Bounds from the relative motion of a pair: 10 bosons in a 2D trap at coupling 2

In the 2D continuum and in oscillator units, 10 bosons have H = Σ (pᵢ² + rᵢ²)/2 + Σ 2/rᵢⱼ, with 45 pairs. Bound the lowest energy E.

Final and intermediate bounds are rounded outwards (lower ones down, upper ones up), with their coefficients rounded in the safe direction. Gaps come from the printed bounds.

1. Hall and Post's identity. Σ pᵢ² = ((Σ pᵢ)² + Σ (pᵢ − pⱼ)²)/10, and the same holds for positions. So H is the centre of mass, at 1, plus 1/5 of a sum over pairs of h = −∇² + r²/4 + 10/r.

2. The pair. If φu > 0 and Q = r(h − ε)(φu)/φ ≥ 0, then h ≥ ε at that angular momentum, by Barta's inequality. The polynomial u is the series solution of Q = 0, cut off and rounded down.
ε = 5.8, φ = exp(−0.075r²): Q = −ru″ − (1 − 0.3r²)u′ + (10 − 5.5r + 0.2275r³)u.
Then u = 1 + 10r gives Q ≥ 94.5r − 52r² + 0.227r³ + 2.27r⁴ ≥ r(r − 2.731)²(12.625 + 2.27r), term by term.
ε = 6.09, φ = exp(−0.16r²): Q = −ru″ − (1 − 0.64r²)u′ + (10 − 5.45r + 0.1476r³)u.
Then u = 1 + 10r + 23.6r² gives Q ≥ 0.15r + 187.9r² − 98.27r³ + 1.476r⁴ + 3.483r⁵ ≥ r²(r − 2.93)²(21.88 + 3.483r), term by term.
ε = 6.22, φ = exp(−0.2r²): Q = −ru″ − (1 − 0.8r²)u′ + (10 − 5.42r + 0.09r³)u.
Then u = 1 + 10r + 23r² + 20r³ gives Q ≥ 2.58r + 3.8r² + 112r³ − 59.5r⁴ + 2.07r⁵ + 1.8r⁶ ≥ r³(r − 2.96)²(12.72 + 1.8r), term by term.
ε = 6.34, φ = exp(−0.23r²): Q = −ru″ − (1 − 0.92r²)u′ + (10 − 5.42r + 0.0384r³)u.
Then u = 1 + 10r + 23.6r² + 21.2r³ + 7.97r⁴ gives Q ≥ 0.18r + 0.2r² + 0.0304r³ + 23.69r⁴ − 12.97r⁵ + 0.8140r⁶ + 0.3060r⁷ ≥ r⁴(r − 2.98)²(2.637 + 0.3060r), term by term.
The first polynomial gives E ≥ 1 + 9·5.8 = 53.2, and the last E ≥ 1 + 9·6.34 = 58.06.

3. A tangent instead. 1/r is convex in r², so 1/r ≥ 3/(2d) − r²/(2d³) for any d > 0, which leaves a solvable oscillator. The sum of rᵢⱼ² is the particle number times the sum of squared distances from the centre of mass, so only the relative modes soften, to a frequency Ω. Here Ω² = 1 − 20/d³ and the constant is 135/d. Filling shells, the relative modes give at least 9Ω. At and near the optimized d:
d = 2.78: Ω = √(1 − 20/2.78³) ≥ 0.2628 and E ≥ 1 + 9·0.2628 + 135/2.78 ≥ 51.92
d = 3.5: Ω = √(1 − 20/3.5³) ≥ 0.7304 and E ≥ 1 + 9·0.7304 + 135/3.5 ≥ 46.14

4. A trial state. With all 10 in exp(−r²/2), the relative motion has the oscillator energy 9, half of it kinetic, and Σ⟨1/rᵢⱼ⟩ = 45·√(π/2) ≤ 56.400.

5. The upper bound. Stretching only the relative coordinates by t gives ⟨H⟩ ≤ 1 + 9/(2t²) + 9t²/2 + 112.8/t. At t = 2.35, E ≤ 74.67.

Result: 58.06 ≤ E ≤ 74.67. Relative to the trial energy's rise above the free level, 74.67 − 10 = 64.67, the gaps are 33.2% (first polynomial), 25.7% (last polynomial) and 35.2% (tangent). The pair's numerical solution, which guided each ε, would raise 58.06 to 58.45 (uncertified).

Second case. 10 bosons have H = Σ (pᵢ² + rᵢ²)/2 + Σ 3/rᵢⱼ, with 45 pairs.

1. Hall and Post's identity. Σ pᵢ² = ((Σ pᵢ)² + Σ (pᵢ − pⱼ)²)/10, and the same holds for positions. So H is the centre of mass, at 1, plus 1/5 of a sum over pairs of h = −∇² + r²/4 + 15/r.

2. The pair.
ε = 7.5, φ = exp(−0.075r²): Q = −ru″ − (1 − 0.3r²)u′ + (15 − 7.2r + 0.2275r³)u.
Then u = 1 + 15r gives Q ≥ 217.8r − 103.5r² + 0.2275r³ + 3.412r⁴ ≥ r(r − 3.16)²(21.79 + 3.412r), term by term.
ε = 7.7, φ = exp(−0.13r²): Q = −ru″ − (1 − 0.52r²)u′ + (15 − 7.18r + 0.1824r³)u.
Then u = 1 + 15r + 54.4r² gives Q ≥ 0.22r + 716.1r² − 333.9r³ + 2.736r⁴ + 9.922r⁵ ≥ r²(r − 3.259)²(67.407 + 9.922r), term by term.
ε = 7.97, φ = exp(−0.2r²): Q = −ru″ − (1 − 0.8r²)u′ + (15 − 7.17r + 0.09r³)u.
Then u = 1 + 15r + 54.4r² + 80.0r³ + 56.0r⁴ gives Q ≥ 0.23r + 0.45r² + 1.082r³ + 459.7r⁴ − 217.5r⁵ + 7.2r⁶ + 5.04r⁷ ≥ r⁴(r − 3.35)²(40.96 + 5.04r), term by term.
ε = 8.078, φ = exp(−0.24r²): Q = −ru″ − (1 − 0.96r²)u′ + (15 − 7.118r + 0.0196r³)u.
Then u = 1 + 15r + 54.4r² + 80.4r³ + 57.7r⁴ + 21.0r⁵ + 3.52r⁶ gives Q ≥ 0.282r + 0.03r² + 0.0484r³ + 0.0588r⁴ + 0.2056r⁵ + 5.697r⁶ − 3.650r⁷ + 0.4116r⁸ + 0.06899r⁹ ≥ r⁶(r − 2.66)²(0.7786 + 0.06899r), term by term.
The first polynomial gives E ≥ 1 + 9·7.5 = 68.5, and the last E ≥ 1 + 9·8.078 ≥ 73.70.

3. A tangent instead. Here Ω² = 1 − 30/d³ and the constant is 202.5/d. Filling shells, the relative modes give at least 9Ω. At and near the optimized d:
d = 3.15: Ω = √(1 − 30/3.15³) ≥ 0.2004 and E ≥ 1 + 9·0.2004 + 202.5/3.15 ≥ 67.08
d = 3.9: Ω = √(1 − 30/3.9³) ≥ 0.7030 and E ≥ 1 + 9·0.7030 + 202.5/3.9 ≥ 59.25

4. A trial state. As in the last case.

5. The upper bound. Stretching only the relative coordinates by t gives ⟨H⟩ ≤ 1 + 9/(2t²) + 9t²/2 + 169.2/t. At t = 2.7, E ≤ 97.09.

Result: 73.70 ≤ E ≤ 97.09. Relative to the trial energy's rise above the free level, 97.09 − 10 = 87.09, the gaps are 32.8% (first polynomial), 26.9% (last polynomial) and 34.5% (tangent). The pair's numerical solution would raise 73.70 to 73.91 (uncertified).

Third case. 10 bosons have H = Σ (pᵢ² + rᵢ²)/2 + Σ 5/rᵢⱼ, with 45 pairs.

1. Hall and Post's identity. Σ pᵢ² = ((Σ pᵢ)² + Σ (pᵢ − pⱼ)²)/10, and the same holds for positions. So H is the centre of mass, at 1, plus 1/5 of a sum over pairs of h = −∇² + r²/4 + 25/r.

2. The pair.
ε = 10.2, φ = exp(−0.05r²): Q = −ru″ − (1 − 0.2r²)u′ + (25 − 10r + 0.24r³)u.
Then u = 1 + 25r gives Q ≥ 615r − 245r² + 0.24r³ + 6r⁴ ≥ r(r − 3.7)²(44.6 + 6r), term by term.
ε = 10.6, φ = exp(−0.125r²): Q = −ru″ − (1 − 0.5r²)u′ + (25 − 10.1r + 0.1875r³)u.
Then u = 1 + 25r + 150r² + 390r³ gives Q ≥ 14.9r + 8380r³ − 3350r⁴ + 28.1r⁵ + 73.1r⁶ ≥ r³(r − 3.79)²(582.1 + 73.1r), term by term.
ε = 10.93, φ = exp(−0.205r²): Q = −ru″ − (1 − 0.82r²)u′ + (25 − 10.11r + 0.0819r³)u.
Then u = 1 + 25r + 153r² + 399r³ + 542r⁴ + 419r⁵ + 188r⁶ gives Q ≥ 2.89r + 1.75r² + 7.171r³ + 24.69r⁴ + 17.67r⁵ + 2214r⁶ − 931.4r⁷ + 34.31r⁸ + 15.39r⁹ ≥ r⁶(r − 3.810)²(151.58 + 15.39r), term by term.
The first polynomial gives E ≥ 1 + 9·10.2 = 92.8, and the last E ≥ 1 + 9·10.93 = 99.37.

3. A tangent instead. Here Ω² = 1 − 50/d³ and the constant is 337.5/d. Filling shells, the relative modes give at least 9Ω. At and near the optimized d:
d = 3.71: Ω = √(1 − 50/3.71³) ≥ 0.1444 and E ≥ 1 + 9·0.1444 + 337.5/3.71 ≥ 93.26
d = 4.6: Ω = √(1 − 50/4.6³) ≥ 0.6973 and E ≥ 1 + 9·0.6973 + 337.5/4.6 ≥ 80.64

4. A trial state. As in the last case.

5. The upper bound. Stretching only the relative coordinates by t gives ⟨H⟩ ≤ 1 + 9/(2t²) + 9t²/2 + 282/t. At t = 3.16, E ≤ 135.63.

Result: 99.37 ≤ E ≤ 135.63. Relative to the trial energy's rise above the free level, 135.63 − 10 = 125.63, the gaps are 34.1% (first polynomial), 28.9% (last polynomial) and 33.7% (tangent). The pair's numerical solution would raise 99.37 to 100.37 (uncertified).